A trapped electron with 12 nuclei, in a field

An electron spin 1/2 has H = 200 Sᶻ + Σ A S·I (model values, MHz) with 6 × ³⁹K (I = 3/2, A = 20) and 6 × ³⁹K (I = 3/2, A = 5). Bound the lowest energy E at M = Sᶻ + Σ Iᶻ = −25/2, −1/2 and 25/2.

Bounds are rounded outwards (lower ones down, upper ones up), and the pieces' minima and the coefficients in Hψ/ψ are rounded down. Gains and percentages come from the printed bounds.

A star of bonds has no sign problem, so by Perron–Frobenius each group's total spin K is maximal in the lowest state, K = (9, 9). Give each a piece A S·K + βSᶻ − μm, with m = Sᶻ + Kᶻ. These sum to H − μM if Σβ = 200 + μ, and then E ≥ μM + the sum of their minima. Their lower Breit–Rabi levels are −A/4 − μm − ½√(A²(K+½)² + 2Aβm + β²), or AK/2 ± β/2 − μm in the stretched states m = ±(K+½). With μ = 0, β = (159, 41) gives E ≥ −174.884 − 44.327 = −219.211 at every M.

Barta's bound is E ≥ min Hψ/ψ for any ψ > 0, with the off-diagonal elements made negative. View a group as 2K qubits with n up, and take ψ = Π zⁿ. To the diagonal energy, flip-flops add −Σ|A|z(2K − n)/2 with the electron up, and −Σ|A|n/(2z) with it down.

M = −25/2. The basis state Sᶻ = −1/2, Kᶻ = (−3, −9) gives E ≤ −(200 − 20×3 − 5×9)/2 = −47.5. With μ = −8 the minima are:
  A = 20, β = 143, at m = −9/2: −5 − 36 − ½√(190² − 25740 + 143²) ≥ −128.763
  A = 5, β = 49, at m = −17/2: −1.25 − 68 − ½√(47.5² − 4165 + 49²) ≥ −80.344
So E ≥ −128.763 − 80.344 + 100 = −109.107. With z = (0.71, 0.12), Hψ/ψ is at least:
  electron up, Σn = 5: −145.7 + 17.1n₁ + 2.8n₂, least at (0, 5): −131.7
  electron down, Σn = 6: 12.5 − 24.085n₁ − 23.334n₂, least at (6, 0): −132.01
So E ≥ −132.01 by Barta. Diagonalizing 13 states certifies [−106.029, −106.028], with ⟨Kᶻ⟩ ≈ (−3.68, −8.62).

M = −1/2. The basis state Sᶻ = −1/2, Kᶻ = (9, −9) gives E ≤ −(200 + 20×9 − 5×9)/2 = −167.5. With μ = −4 the minima are:
  A = 20, β = 109, at m = 13/2: −5 + 26 − ½√(190² + 28340 + 109²) ≥ −117.132
  A = 5, β = 87, at m = −15/2: −1.25 − 30 − ½√(47.5² − 6525 + 87²) ≥ −59.974
So E ≥ −117.132 − 59.974 + 2 = −175.106. With z = (1.7, 0.19), Hψ/ψ is at least:
  electron up, Σn = 17: −327.05 + 27n₁ + 2.975n₂, least at (0, 17): −276.475
  electron down, Σn = 18: 12.5 − 15.883n₁ − 15.658n₂, least at (18, 0): −273.394
So E ≥ −276.475 by Barta. Diagonalizing 37 states certifies [−174.19, −174.18], with ⟨Kᶻ⟩ ≈ (7.98, −8.02).

M = 25/2. The basis state Sᶻ = −1/2, Kᶻ = (9, 4) gives E ≤ −(200 + 20×9 + 5×4)/2 = −200. With μ = −2 the minima are:
  A = 20, β = 90, at m = 17/2: −5 + 17 − ½√(190² + 30600 + 90²) ≥ −124.748
  A = 5, β = 108, at m = 7/2: −1.25 + 7 − ½√(47.5² + 3780 + 108²) ≥ −60.772
So E ≥ −124.748 − 60.772 − 25 = −210.52. With z = (6.37, 28.5), Hψ/ψ is at least:
  electron up, Σn = 30: −2441.6 + 73.7n₁ + 73.75n₂, least at (18, 12): −230
  electron down, Σn = 31: 12.5 − 11.57n₁ − 2.588n₂, least at (18, 13): −229.404
So E ≥ −230 by Barta. Diagonalizing 13 states certifies [−207.094, −207.093], with ⟨Kᶻ⟩ ≈ (8.64, 4.34).

Each bound's distance from the upper end of E's enclosure, relative to that end's gain below the basis state. The last two bounds optimize a log ψ that is quadratic in the n's:
M | gain | pieces | Barta | quadratic, lower | quadratic, upper
−25/2 | 58.528 | 5.3% | 44% | −106.032 (<0.01%) | −106.028 (<0.01%)
−1/2 | 6.68 | 14% | 1531% | −179.03 (73%) | −174.01 (2.5%)
25/2 | 7.093 | 48% | 323% | −210.23 (44%) | −207.009 (1.2%)